Temple and Schur bounds for Cr₄ as a square with coupled diagonals

All 4 sites are Cr³⁺ (s = 3/2). H = Σ J Sᵢ·Sⱼ over 6 bonds (model values, cm⁻¹):
J = 25 on 1–3
J = 20 on 2–4
J = 12 on 2–3
J = 11 on 1–2
J = 10 on 1–4, 3–4
Bound E(S), the lowest energy of total spin S, and find the ground state's spin.

Bounds are rounded outwards (lower ones down, upper ones up), and the terms of Schur's sum are rounded up. Errors and differences come from the printed numbers.

With S(…) summing spins, H is H₀ = 25 S₁·S₃ + 20 S₂·S₄ + 10 S(1,3)·S(2,4) plus V = S₁·S₂ + 2 S₂·S₃. If S(1,3) and S(2,4) have spins a and b, H₀ has Kambe's levels ε = 7.5 a(a+1) + 5 b(b+1) + 5 S(S+1) − 168.75. Piece by piece,
  S₂·S(1,3) ≥ −(3/2)×(3 + 1) = −6
  S₂·S₃ ≥ −(3/2)×(3/2 + 1) = −3.75
Pairs in several pieces get their full J: 2×1 = 2 on 2–3. So V ≥ −6 − 3.75 = −9.75.

By Weyl, a sector's nth level is at least its nth ε − 9.75; ρ is this bound for n = 2. Its first Kambe state has ⟨H⟩ = η ≥ E, where each bond of V adds J × projection factors × the dot product of the groups it joins. V's squared elements w to other states follow from 6j symbols, and only nonzero ones are listed. Temple gives E ≥ η − Σw/(ρ − η) if η < ρ. The Schur complement gives E ≥ L if L < ρ and Σ w/(ε − 9.75 − L) ≤ η − L.

S = 0, 4 multiplets: (a, b) = (0, 0) at ε = −168.75, (1, 1) at −143.75, (2, 2) at −93.75, (3, 3) at −18.75.
  η = −168.75 + 0 + 0 = −168.75, and ρ = −153.5.
  To (1, 1) at −143.75: w = (1 − 2)²×75/16 = 4.6875
  Temple: E ≥ −168.75 − 4.6875/15.25 ≥ −169.058.
  Schur: L = −169.052 works, as 4.6875/15.552 ≤ 0.3015 ≤ 0.302.

S = 1, 9 multiplets: (a, b) = (0, 1) at ε = −148.75, (1, 0) at −143.75, (1, 1) at −133.75, (1, 2) at −113.75, …
  η = −148.75 + 0 + 0 = −148.75, and ρ = −153.5.
  To (1, 0) at −143.75: w = (1 − 2)²×25/16 = 1.5625
  To (1, 1) at −133.75: w = (1 − 2)²×5/8 = 0.625
  To (1, 2) at −113.75: w = (1 − 2)²×5/2 = 2.5
  Temple fails, as η ≥ ρ.
  Schur: L = −153.818 works, as 1.5625/0.318 + 0.625/10.318 + 2.5/30.318 ≤ 4.9136 + 0.0606 + 0.0825 = 5.0567 ≤ 5.068.

Diagonalization certifies −168.948085 ≤ E(0) ≤ −168.948084. Errors from that upper end, relative to η − E ≈ −168.75 + 168.948084 = 0.198084, with Schur and Ritz keeping the lowest Kambe states exactly:
  Weyl: ≥ −178.5 (4822%)
  Temple: ≥ −169.058 (55%)
  1 state: ≥ −169.052 (52%), ≤ −168.75 (100%)
  2 states: ≥ −168.948108 (0.012%), ≤ −168.94780 (0.14%)
Second-order perturbation theory, −168.75 − 4.6875/25 ≈ −168.938, is too high by 5.1% of η − E.

For other spins Weyl gives E(2) ≥ −123.5 from (1, 1), E(3) ≥ −73.5 from (1, 2), E(4) ≥ −3.5 from (1, 3), and no less for the rest. So S = 0 is lowest, by between −153.818 + 168.948084 = 15.130084 and −148.75 + 168.948085 = 20.198085 cm⁻¹.